A one-dimensional mixture of four Bose gases with contact repulsion

Spinless particles fill an infinite line, with ħ = 1, total density 1 and pair potentials λc δ(x − x′). We bound the ground-state energy per particle, E, at λ = 0.05, 0.1, 0.5 and 2.

Species | Density | Mass | c with A | c with B | c with C | c with D
A (boson) | 0.2 | 1 | 3 | 2 | 1 | 3
B (boson) | 0.1 | 0.5 | 2 | 4 | 2 | 0
C (boson) | 0.6 | 1.25 | 1 | 2 | 3 | 2
D (boson) | 0.1 | 1 | 3 | 0 | 2 | 8

Bounds on E and e(γ) are rounded outwards (lower ones down, upper ones up). Gaps come from the printed numbers.

A Lieb–Liniger gas of density n, inverse mass μ and coupling g has the energy density μn³e(γ)/2, with γ = g/(μn). Here e rises from γ at weak coupling to π²/3, and is enclosed from its integral equation, at the unrounded γ. The lowest state of any symmetry is bosonic, so this is a lower bound for any set of species that share μ and g. Split H into such pieces, where the μ's of those that hold a species add to at most its 1/mass, and the g's of those that hold a pair to at most its λc. The pieces' energies add to a lower bound.

λ | Piece | n | μ | g | γ | e(γ) ≥ | Energy
0.05 | ABC | 0.9 | 0.098 | 0.016 | 0.181 | 0.1507 | 0.00538
0.05 | ACD | 0.9 | 0.2 | 0.0339 | 0.188 | 0.1559 | 0.01137
0.05 | AB | 0.3 | 0.62 | 0.0839 | 0.451 | 0.3355 | 0.00281
0.05 | AD | 0.3 | 0.079 | 0.0161 | 0.679 | 0.4711 | 0.00050
0.05 | BC | 0.7 | 0.34 | 0.066 | 0.277 | 0.2202 | 0.01284
0.05 | CD | 0.7 | 0.162 | 0.0341 | 0.301 | 0.2365 | 0.00657
0.05 | A | 0.2 | 0.003 | 0.0001 | 0.167 | 0.1395 | 2×10⁻⁶
0.05 | B | 0.1 | 0.942 | 0.0341 | 0.362 | 0.2779 | 0.00013
0.05 | D | 0.1 | 0.559 | 0.3159 | 5.65 | 1.869 | 0.00052
So E ≥ 0.0401. Unused coupling: AB 0.0001, AC 0.0001, AD 0.1, BC 0.018, CD 0.032.
0.1 | ABC | 0.9 | 0.052 | 0.017 | 0.363 | 0.2788 | 0.00528
0.1 | ACD | 0.9 | 0.25 | 0.0828 | 0.368 | 0.2819 | 0.02569
0.1 | AB | 0.3 | 0.65 | 0.183 | 0.938 | 0.6086 | 0.00534
0.1 | AD | 0.3 | 0.0457 | 0.0172 | 1.25 | 0.7578 | 0.00047
0.1 | BC | 0.7 | 0.21 | 0.083 | 0.565 | 0.4049 | 0.01458
0.1 | CD | 0.7 | 0.284 | 0.1172 | 0.590 | 0.4196 | 0.02044
0.1 | B | 0.1 | 1.088 | 0.117 | 1.08 | 0.6754 | 0.00037
0.1 | D | 0.1 | 0.4203 | 0.5828 | 13.9 | 2.525 | 0.00053
So E ≥ 0.0727. Unused coupling: AC 0.0002, AD 0.2, BC 0.1.
0.5 | ABC | 0.9 | 0.33 | 0.5 | 1.68 | 0.9348 | 0.1124
0.5 | AB | 0.3 | 0.35 | 0.5 | 4.76 | 1.728 | 0.0082
0.5 | AD | 0.3 | 0.315 | 0.5 | 5.29 | 1.815 | 0.0077
0.5 | CD | 0.7 | 0.467 | 1 | 3.06 | 1.367 | 0.1095
0.5 | B | 0.1 | 1.32 | 1 | 7.58 | 2.104 | 0.0014
0.5 | D | 0.1 | 0.218 | 2.5 | 115 | 3.178 | 0.0003
So E ≥ 0.239. Unused coupling: AD 1, BC 0.5.
2 | ABC | 0.9 | 0.41 | 2 | 5.42 | 1.835 | 0.2742
2 | AB | 0.3 | 0.19 | 1.3 | 22.8 | 2.784 | 0.0071
2 | AD | 0.3 | 0.397 | 2.7 | 22.7 | 2.781 | 0.0149
2 | CD | 0.7 | 0.386 | 4 | 14.8 | 2.564 | 0.1697
2 | B | 0.1 | 1.4 | 4.7 | 33.6 | 2.931 | 0.0021
2 | D | 0.1 | 0.217 | 9.3 | 429 | 3.259 | 0.0004
So E ≥ 0.468. Unused coupling: AB 0.7, AD 3.3, BC 2.

From above, a group of species shares one Lieb–Liniger wavefunction, with μ averaged over its particles and g over its pairs. Groups that overlap are independent, and add the mean field λc n n′ for each two of their species. Separate domains divide the line; n is then the density inside one, and its energy is weighted by its share.

λ | Group | Domain (share) | n | μ | g | γ | e(γ) ≤ | Energy
0.05 | AD | 1 (1) | 0.3 | 1 | 8/45 | 0.593 | 0.4215 | 0.00569
0.05 | B | 1 (1) | 0.1 | 2 | 0.2 | 1.00 | 0.6393 | 0.00064
0.05 | C | 1 (1) | 0.6 | 0.8 | 0.15 | 0.313 | 0.2447 | 0.02114
Mean field adds 0.02000, so E ≤ 0.0475.
0.1 | A | 1 (0.79) | 20/79 | 1 | 0.3 | 1.19 | 0.7266 | 0.00466
0.1 | C | 1 (0.79) | 60/79 | 0.8 | 0.3 | 0.494 | 0.3622 | 0.05014
0.1 | B | 2 (0.21) | 10/21 | 2 | 0.4 | 0.420 | 0.3159 | 0.00716
0.1 | D | 2 (0.21) | 10/21 | 1 | 0.8 | 1.68 | 0.9336 | 0.01059
Mean field adds 0.01519, so E ≤ 0.0878.
0.5 | A | 1 (0.8) | 0.25 | 1 | 1.5 | 6.00 | 1.919 | 0.0120
0.5 | C | 1 (0.8) | 0.75 | 0.8 | 1.5 | 2.50 | 1.212 | 0.1636
0.5 | B | 2 (0.2) | 0.5 | 2 | 2 | 2.00 | 1.051 | 0.0263
0.5 | D | 2 (0.2) | 0.5 | 1 | 4 | 8.00 | 2.147 | 0.0268
Mean field adds 0.0750, so E ≤ 0.304.
2 | AC | 1 (0.82) | 40/41 | 0.85 | 4.5 | 5.43 | 1.837 | 0.5945
2 | B | 2 (0.18) | 5/9 | 2 | 8 | 7.20 | 2.065 | 0.0637
2 | D | 2 (0.18) | 5/9 | 1 | 16 | 28.8 | 2.879 | 0.0444
So E ≤ 0.703.

Method | λ = 0.05 | λ = 0.1 | λ = 0.5 | λ = 2
E ≥, pieces of one species (0.04 s per λ) | 0.0246 | 0.0436 | 0.131 | 0.228
E ≥, pieces of up to two species (0.1 s) | 0.0366 | 0.0661 | 0.214 | 0.402
E ≥, pieces of up to three species (0.2 s) | 0.0401 | 0.0727 | 0.239 | 0.468
E ≥, pieces of up to four species (0.1 s) | 0.0401 | 0.0727 | 0.239 | 0.468
E ≤, all independent | 0.0477 | 0.0897 | 0.362 | 1.149
E ≤, one group | 0.0484 | 0.0910 | 0.347 | 0.831
E ≤, all apart | 0.0718 | 0.1320 | 0.461 | 0.969
E ≤, best grouping | 0.0475 | 0.0878 | 0.304 | 0.703
best gap/upper bound | 16% | 17% | 21% | 33%